Critical couplings of the tail 1/r⁶ + 4/r⁸ outside a hard core in two dimensions, from Birman–Schwinger traces

In the continuum in two dimensions, H = −∇² − g v(r) (ħ = 1, mass ½), with v(r) = 1/r⁶ + 4/r⁸ outside a hard core at r = 1, where the wavefunction vanishes. Bound states with |m| = 1 appear at couplings g₁ < g₂ < …. Bound the first two from the sums Tₙ = Σⱼ gⱼ⁻ⁿ, then repeat for |m| = 2 and for |m| = 3.

Bounds are rounded outwards (lower ones down, upper ones up). Percentages come from the printed numbers.

At zero energy the decaying radial function is f/r, with f″ − f′/r = −g v f and f(∞) = 1. It fits the core when the Jost function D(g) = f(1) vanishes. In f = Σ(−g)ⁿfₙ, with f₀ = 1, the step from v fₙ to fₙ₊₁ turns r^(−p) into r^(2−p)/((p − 2)p). With D = Σ(−g)ⁿdₙ:

v f₀ = 1/r⁶ + 4/r⁸
f₁ = 1/(24r⁴) + 1/(12r⁶)
d₁ = 1/24 + 1/12 = 1/8 = 0.125
v f₁ = 1/(24r¹⁰) + 1/(4r¹²) + 1/(3r¹⁴)
f₂ = 1/(1920r⁸) + 1/(480r¹⁰) + 1/(504r¹²)
d₂ = 1/1920 + 1/480 + 1/504 = 37/8064 ≈ 0.004588294
v f₂ = 1/(1920r¹⁴) + 1/(240r¹⁶) + 13/(1260r¹⁸) + 1/(126r²⁰)
f₃ = 1/(322560r¹²) + 1/(53760r¹⁴) + 13/(362880r¹⁶) + 1/(45360r¹⁸)
d₃ = 1/322560 + 1/53760 + 13/362880 + 1/45360 = 11/138240 ≈ 0.00007957176
v f₃ = 1/(322560r¹⁸) + 1/(32256r²⁰) + 1/(9072r²²) + 1/(6048r²⁴) + 1/(11340r²⁶)
f₄ = 1/(92897280r¹⁶) + 1/(11612160r¹⁸) + 1/(3991680r²⁰) + 1/(3193344r²²) + 1/(7076160r²⁴)
d₄ = 1/92897280 + 1/11612160 + 1/3991680 + 1/3193344 + 1/7076160 = 31957/39852933120 ≈ 8.018732×10⁻⁷
d₅ ≈ 5.277529×10⁻⁹, d₆ ≈ 2.445774×10⁻¹¹

Decimals are shown rounded, and later steps use unrounded values. D is the determinant Π(1 − g/gⱼ) of a positive kernel, so T₁ = d₁, T₂ = d₁T₁ − 2d₂, and so on by Newton's identities:

T₂ = 1/64 − 37/4032 = 13/2016 ≈ 0.0064484127
T₃ = 13/16128 − 37/64512 + 11/46080 = 19/40320 ≈ 0.00047123016
T₄ = 19/322560 − 481/16257024 + 11/1105920 − 31957/9963233280 = 157163/4358914560 ≈ 0.000036055536
T₅ ≈ 2.7840647×10⁻⁶, T₆ ≈ 2.1541344×10⁻⁷

Positivity means Tₙ^(−1/n) < g₁ < Tₙ₋₁/Tₙ. By Bonferroni's inequalities, the first zero of D cut off at order n is a lower bound for odd n and an upper one for even n. A validated node count gives 12.916217 < g₁ < 12.916218, and brackets give each printed bound's relative error, from the middle of that interval.

n | Tₙ^(−1/n) | Tₙ₋₁/Tₙ | zero at order n
1 | 8.0 (38%) | none | 8.0 (38%)
2 | 12.45 (3.6%) | 19.4 (50%) | none
3 | 12.850 (0.51%) | 13.69 (6.0%) | 12.47 (3.5%)
4 | 12.904 (0.095%) | 13.07 (1.2%) | 12.962 (0.35%)
5 | 12.9140 (0.017%) | 12.951 (0.27%) | 12.9135 (0.021%)
6 | 12.91579 (0.0033%) | 12.9243 (0.063%) | 12.91634 (0.00095%)

Four traces also define a 2×2 Ritz problem, (T₁ − gT₂)(T₃ − gT₄) = (T₂ − gT₃)², or g² − (2016000/14339)g + 1829520/1103 = 0. Its roots G₁ ≈ 12.9994 and G₂ ≈ 127.60 give g₁ ≤ 13.000, 1.8 times closer than T₃/T₄, and g₂ ≤ 127.6. Taking G₂⁻⁴ ≈ 3.77×10⁻⁹ out of T₄ raises that trace's bound from 12.90497 to g₁ ≥ 12.90530, which removes 2.9% of its error. Taking G₁⁻² ≈ 0.0059177 out of T₂ gives g₂ ≥ 43.4, which is 19% below the node count's g₂ ≈ 53.687.

For |m| = 2, the divisor is (p − 2)(p + 2):
v f₀ = 1/r⁶ + 4/r⁸
f₁ = 1/(32r⁴) + 1/(15r⁶)
d₁ = 1/32 + 1/15 = 47/480 ≈ 0.09791667
v f₁ = 1/(32r¹⁰) + 23/(120r¹²) + 4/(15r¹⁴)
f₂ = 1/(3072r⁸) + 23/(16800r¹⁰) + 1/(720r¹²)
d₂ = 1/3072 + 23/16800 + 1/720 = 4973/1612800 ≈ 0.003083457
v f₂ = 1/(3072r¹⁴) + 359/(134400r¹⁶) + 173/(25200r¹⁸) + 1/(180r²⁰)
f₃ = 1/(589824r¹²) + 359/(33868800r¹⁴) + 173/(8064000r¹⁶) + 1/(71280r¹⁸)
d₃ = 1/589824 + 359/33868800 + 173/8064000 + 1/71280 ≈ 0.00004777770
d₄ ≈ 4.402734×10⁻⁷
T₂ = 2209/230400 − 4973/806400 = 613/179200 ≈ 0.003420759
T₃ = 28811/86016000 − 233731/774144000 + 17087911/119218176000 ≈ 0.0001763605
T₄ ≈ 0.000017268637 − 0.000010547764 + 4.678233×10⁻⁶ − 1.761093×10⁻⁶ ≈ 9.638013×10⁻⁶
Then g² − 182.4143g + 2982.973 = 0, so 17.948 ≤ g₁ ≤ 18.17 and, from T₂, 50.7 ≤ g₂ ≤ 164.3.

For |m| = 3, the divisor is (p − 2)(p + 4):
v f₀ = 1/r⁶ + 4/r⁸
f₁ = 1/(40r⁴) + 1/(18r⁶)
d₁ = 1/40 + 1/18 = 29/360 ≈ 0.08055556
v f₁ = 1/(40r¹⁰) + 7/(45r¹²) + 2/(9r¹⁴)
f₂ = 1/(4480r⁸) + 7/(7200r¹⁰) + 1/(972r¹²)
d₂ = 1/4480 + 7/7200 + 1/972 = 12107/5443200 ≈ 0.002224243
v f₂ = 1/(4480r¹⁴) + 47/(25200r¹⁶) + 239/(48600r¹⁸) + 1/(243r²⁰)
f₃ = 1/(967680r¹²) + 47/(7056000r¹⁴) + 239/(17107200r¹⁶) + 1/(104976r¹⁸)
d₃ = 1/967680 + 47/7056000 + 239/17107200 + 1/104976 ≈ 0.00003119111
d₄ ≈ 2.651339×10⁻⁷
T₂ = 841/129600 − 12107/2721600 = 2777/1360800 ≈ 0.002040711
T₃ = 80533/489888000 − 351103/1959552000 + 14118859/150885504000 ≈ 0.00007878883
T₄ ≈ 6.346878×10⁻⁶ − 4.539038×10⁻⁶ + 2.512617×10⁻⁶ − 1.060536×10⁻⁶ ≈ 3.259921×10⁻⁶
Then g² − 228.8702g + 4905.550 = 0, so 23.535 ≤ g₁ ≤ 23.94 and, from T₂, 58.1 ≤ g₂ ≤ 205.

In these two cases node counts give g₁ ≈ 17.976 and 23.593, and g₂ ≈ 64.512 and 75.810, so g₂/g₁ goes from 4.16 to 3.59 and 3.21. Bargmann's 1/T₁ now falls short of g₁ by 43% and 47%, and T₂^(−1/2) by 4.9% and 6.2%. Since 23.94 < 43.4, the first |m| = 3 level binds before the second |m| = 1 level.